Casimir bounds for Fe₁₆ as a polyhedron of 4 triangles and 12 quadrilaterals

All 16 sites are Fe³⁺ (s = 5/2). H = Σ J Sᵢ·Sⱼ over 30 bonds (model values, cm⁻¹):
J = 10 on the path 1–2–…–16, 1–6, 1–15, 2–5, 2–16, 3–10, 4–8, 4–9, 5–8, 6–13, 7–12, 9–12, 10–16, 11–14, 13–15, 14–16
Bound E₀, the lowest of its 2.8×10¹² energies, by splitting H into solvable pieces.

Bounds, including those in the coupled state's steps, are rounded outwards (lower ones down, upper ones up). Gaps, the slack and its shares come from the printed numbers.

If H is a sum of pieces, E₀ is at least the sum of their lowest eigenvalues. S(A) sums the spins on the sites A, so S(A)² = Σ s(s+1) + 2Σ Sᵢ·Sⱼ. Two such spins of sizes a and b, coupled to c (written a ⊗ b → c), have S(A)·S(B) = [c(c+1) − a(a+1) − b(b+1)]/2. Images are under the 8 symmetries generated by (1 3)(4 15)(5 16)(6 10)(7 11)(8 14)(9 13) and (2 6)(3 7)(4 8)(10 12)(13 16).

Minimizing each bond, E₀ ≥ −30×10×(5/2)×(5/2 + 1) = −2625. That would need S₂·S(1,3,5,16) = −4×8.75 = −35, below its minimum −27.5.

A star is a site with some of its neighbours. A linear program shares the couplings among stars:
  10 S₂·S(1,3,5,16) ≥ −10×(5/2)×(10 + 1) = −275; likewise S₆·S(1,5,7,13), S₁₀·S(3,9,11,16) and S₁₂·S(7,9,11,13)
  5 S₄·S(3,5,8,9) ≥ −5×(5/2)×(10 + 1) = −137.5; likewise S₈·S(4,5,7,9), S₁₄·S(11,13,15,16) and S₁₅·S(1,13,14,16)
  5 S₄·S(3,5,9) ≥ −5×(5/2)×(15/2 + 1) = −106.25; likewise S₈·S(5,7,9), S₁₄·S(11,13,16) and S₁₅·S(1,13,16)
Pairs in several pieces get their full J: 2×5 = 10 on 1–15, 4–5, 4–8 (and pairs equivalent by symmetry). So E₀ ≥ −4×275 − 4×137.5 − 4×106.25 = −2075. No weights do better: ⟨Sᵢ·Sⱼ⟩ = −7.5 on 1–2, 4–5; −6.25 on 1–15, 2–5, 4–8 (and images) obeys all such inequalities at this energy. But it makes S(4,5,8)² = 26.25 + 2×(−2×7.5 − 6.25) = −16.25, below its minimum 0.75.

Adding triangles:
  10 S₁·S(2,6,15) ≥ −10×(5/2)×(15/2 + 1) = −212.5; likewise S₃·S(2,4,10), S₇·S(6,8,12) and S₁₁·S(10,12,14)
  5 S₅·S(2,4,6) ≥ −5×(5/2)×(15/2 + 1) = −106.25 [8 images]
  2.5 S(4,5,8)² ≥ 2.5×(1/2)×(3/2) = 1.875; likewise S(4,8,9)², S(13,14,15)² and S(14,15,16)²
Pairs in several pieces get their full J: 2×5 = 10 on 2–5, 4–5, 4–8 (and pairs equivalent by symmetry). Subtract the squares' s(s+1) terms, 30×8.75 = 262.5. So E₀ ≥ −4×212.5 − 8×106.25 + 4×1.875 − 262.5 = −1955. Bicliques such as S(1,5)·S(2,6) gain nothing.

S(A)², S(B)² and S(A)·S(B) commute, so mixed pieces are solvable too, bonded or not:
  (7/5) S(4,8)·S(3,5,7,9) + (31/20) S(4,8)² is least at 4 ⊗ 10 → 6: (7/5)×(−44) + (31/20)×20 = −153/5 [2 images]
  −(7/5) S(4,8)·S(2,3,10) + (17/40) S(4,8)² + (31/40) S(2,3,10)² is least at 5 ⊗ 9/2 → 19/2: −(7/5)×(45/2) + (17/40)×30 + (31/40)×(99/4) = 69/160 [4 images]
  −(3/5) S(4,8)·S(2,5,6) + (3/20) S(4,8)² + (2/5) S(2,5,6)² is least at 5 ⊗ 7/2 → 17/2: −(3/5)×(35/2) + (3/20)×30 + (2/5)×(63/4) = 3/10 [4 images]
  (46/5) S₅·S(2,4,6,8) + (23/20) S(2,4,6,8)² is least at 5/2 ⊗ 10 → 15/2: (46/5)×(−55/2) + (23/20)×110 = −253/2 [4 images]
  (169/20) S₁·S(2,6,15) − (3/20) S(2,6,15)² is least at 5/2 ⊗ 15/2 → 5: (169/20)×(−85/4) − (3/20)×(255/4) = −1513/8 [4 images]
  (31/20) S₁·S₁₅ ≥ −(31/20)×(5/2)×(5/2 + 1) = −217/16; likewise S₃·S₄, S₇·S₈ and S₁₁·S₁₄
  −(87/20) S₂·S₆ ≥ −(87/20)×(5/2)×(5/2) = −435/16; likewise S₂·S₁₀, S₆·S₁₂ and S₁₀·S₁₂
  −(3/10) S₂·S₈ ≥ −(3/10)×(5/2)×(5/2) = −15/8; likewise S₂·S₁₄, S₄·S₆, S₄·S₁₂, S₆·S₁₄, S₈·S₁₀, S₁₀·S₁₅ and S₁₂·S₁₅
Pairs in several pieces get their full J: 169/20 + 31/20 = 10 on 1–2; 7/5 − 7/5 = 0 on 1–14; 169/20 + 31/20 + 7/5 − 7/5 = 10 on 1–15; 23/10 − 3/10 − 3/5 − 7/5 = 0 on 2–4, 2–8; 46/5 + 4/5 = 10 on 2–5; 23/10 + 31/20 + 4/5 − 3/10 − 87/20 = 0 on 2–6; 46/5 + 7/5 − 3/5 = 10 on 4–5; 31/10 + 2×23/10 + 2×17/20 + 2×3/10 = 10 on 4–8 (and pairs equivalent by symmetry). Subtract the squares' s(s+1) terms, (83/2)×(35/4) = 2905/8. So E₀ ≥ −2×153/5 + 4×69/160 + 4×3/10 − 4×253/2 − 4×1513/8 − 4×217/16 − 4×435/16 − 8×15/8 − 2905/8 = −18619/10.

Any state's mean energy bounds E₀ from above. A collinear state with 2, 4, 6, 8, 10, 12, 14, 15 down frustrates 4–8, 14–15 and gives −28×62.5 + 2×62.5 = −1625. In a coupled state Sᵢ acts as gᵢS(A) (projection theorem), with g = 1 at first. Joining A to B adds the energy K times the product S(A)·S(B), where K = Σ J gᵢgⱼ over the bonds between them:
  Align S(1,3,5,16) to 10: g = 1/4.
  Align S(4,10,12,14) to 10: g = 1/4.
  S(4,10,12,14) with S₁₁, 10 ⊗ 5/2 → 15/2: product (63.75 − 110 − 8.75)/2 = −27.5, K = 3×10×(1/4) = 7.5, energy −206.25; g scales by (110 − 27.5)/63.75 = 22/17 and −5/17.
  S(4,10,11,12,14) with S₈, 15/2 ⊗ 5/2 → 10: product (110 − 63.75 − 8.75)/2 = 18.75, K = 10×(11/34) = 55/17, energy 4125/68; g scales by (63.75 + 18.75)/110 = 3/4 and 1/4.
  S(1,3,5,16) with S₂, 10 ⊗ 5/2 → 15/2: product (63.75 − 110 − 8.75)/2 = −27.5, K = 4×10×(1/4) = 10, energy −275; g scales by (110 − 27.5)/63.75 = 22/17 and −5/17.
  S(1,2,3,5,16) with S₁₃, 15/2 ⊗ 5/2 → 10: product (110 − 63.75 − 8.75)/2 = 18.75, K = 0, energy 0; g scales by (63.75 + 18.75)/110 = 3/4 and 1/4.
  S(1,2,3,5,13,16) with S₁₅, 10 ⊗ 5/2 → 15/2: product (63.75 − 110 − 8.75)/2 = −27.5, K = 2×10×(33/136) + 10×(1/4) = 125/17, energy −6875/34; g scales by (110 − 27.5)/63.75 = 22/17 and −5/17.
  S(1,2,3,5,13,15,16) with S₇, 15/2 ⊗ 5/2 → 10: product (110 − 63.75 − 8.75)/2 = 18.75, K = 0, energy 0; g scales by (63.75 + 18.75)/110 = 3/4 and 1/4.
  S(4,8,10,11,12,14) with S₉, 10 ⊗ 5/2 → 15/2: product (63.75 − 110 − 8.75)/2 = −27.5, K = 3×10×(33/136) + 10×(1/4) = 665/68, energy < −268.933; g scales by (110 − 27.5)/63.75 = 22/17 and −5/17.
  S(1,2,3,5,7,13,15,16) with S(4,8…12,14), 10 ⊗ 15/2 → 5/2: product (8.75 − 110 − 63.75)/2 = −82.5, K > 6.88469, energy < −567.986; g scales by (110 − 82.5)/8.75 = 22/7 and −15/7.
  S(1…5,7…16) with S₆, 5/2 ⊗ 5/2 → 0: product (0 − 8.75 − 8.75)/2 = −8.75, K = 2×10×(11979/16184) + 10×(11/14) + 10×(363/476) > 30.2867, energy < −265.008.
So E₀ ≤ −206.25 + 4125/68 − 275 − 6875/34 − 268.933 − 567.986 − 265.008 < −1724.7, with S = 0.

method | certified E₀ | relative gap to −1780.8
30 bonds | ≥ −2625.0 | 47%
+ 148 stars | ≥ −2075.0 | 17%
+ 4 triangles | ≥ −1955.0 | 9.8%
+ 14 bicliques | ≥ −1955.0 | 9.8%
34 pieces as above | ≥ −1861.9 | 4.6%
best mixed pieces found on pairs, ≤ 6 connected sites, stars or bicliques (0.4 s) | ≥ −1853.6 | 4.1%
SDP, ⟨O†O⟩ ≥ 0 for O linear in the spins (23 moments, <0.1 s) | ≥ −2275.1 | 28%
SDP, O quadratic (1031 moments, 2 s) | ≥ −1784.2 | 0.19%
collinear | ≤ −1625.0 | 8.7%
coupled | ≤ −1724.7 | 3.2%
matrix-product state (80 multiplets kept, S = 0, 4 s) | ≤ −1780.8 | 0

Uncertified ⟨Sᵢ·Sⱼ⟩, averaged over images, in the matrix-product state (coupled state in brackets): −6.74 (−6.68) on 1–2, −7.20 (−6.58) on 1–15, −6.63 (−6.58) on 2–5, −6.73 (−6.48) on 4–5, 5.79 (5.89) on 4–8. The last split's slack, −1780.8 + 1861.9 = 81.1, divides among its pieces by how far their means in that state (from unrounded correlations) exceed their minima:
piece | mean | minimum | share with images
−1.4 S(4,8)·S(2,3,10) + 0.425 S(4,8)² + 0.775 S(2,3,10)² | 5.9 | 69/160 | 27%
8.45 S₁·S(2,6,15) − 0.15 S(2,6,15)² | −184.2 | −189.125 | 24%
−0.6 S(4,8)·S(2,5,6) + 0.15 S(4,8)² + 0.4 S(2,5,6)² | 3.0 | 0.3 | 13%
1.55 S₁·S₁₅ | −11.2 | −13.5625 | 12%
9.2 S₅·S(2,4,6,8) + 1.15 S(2,4,6,8)² | −124.26 | −126.5 | 11%
1.4 S(4,8)·S(3,5,7,9) + 1.55 S(4,8)² | −28.3 | −30.6 | 6%
−4.35 S₂·S₆ | −26.1 | −27.1875 | 5%
−0.3 S₂·S₈ | −1.73 | −1.875 | 1%
Rounding makes the shares total 99%.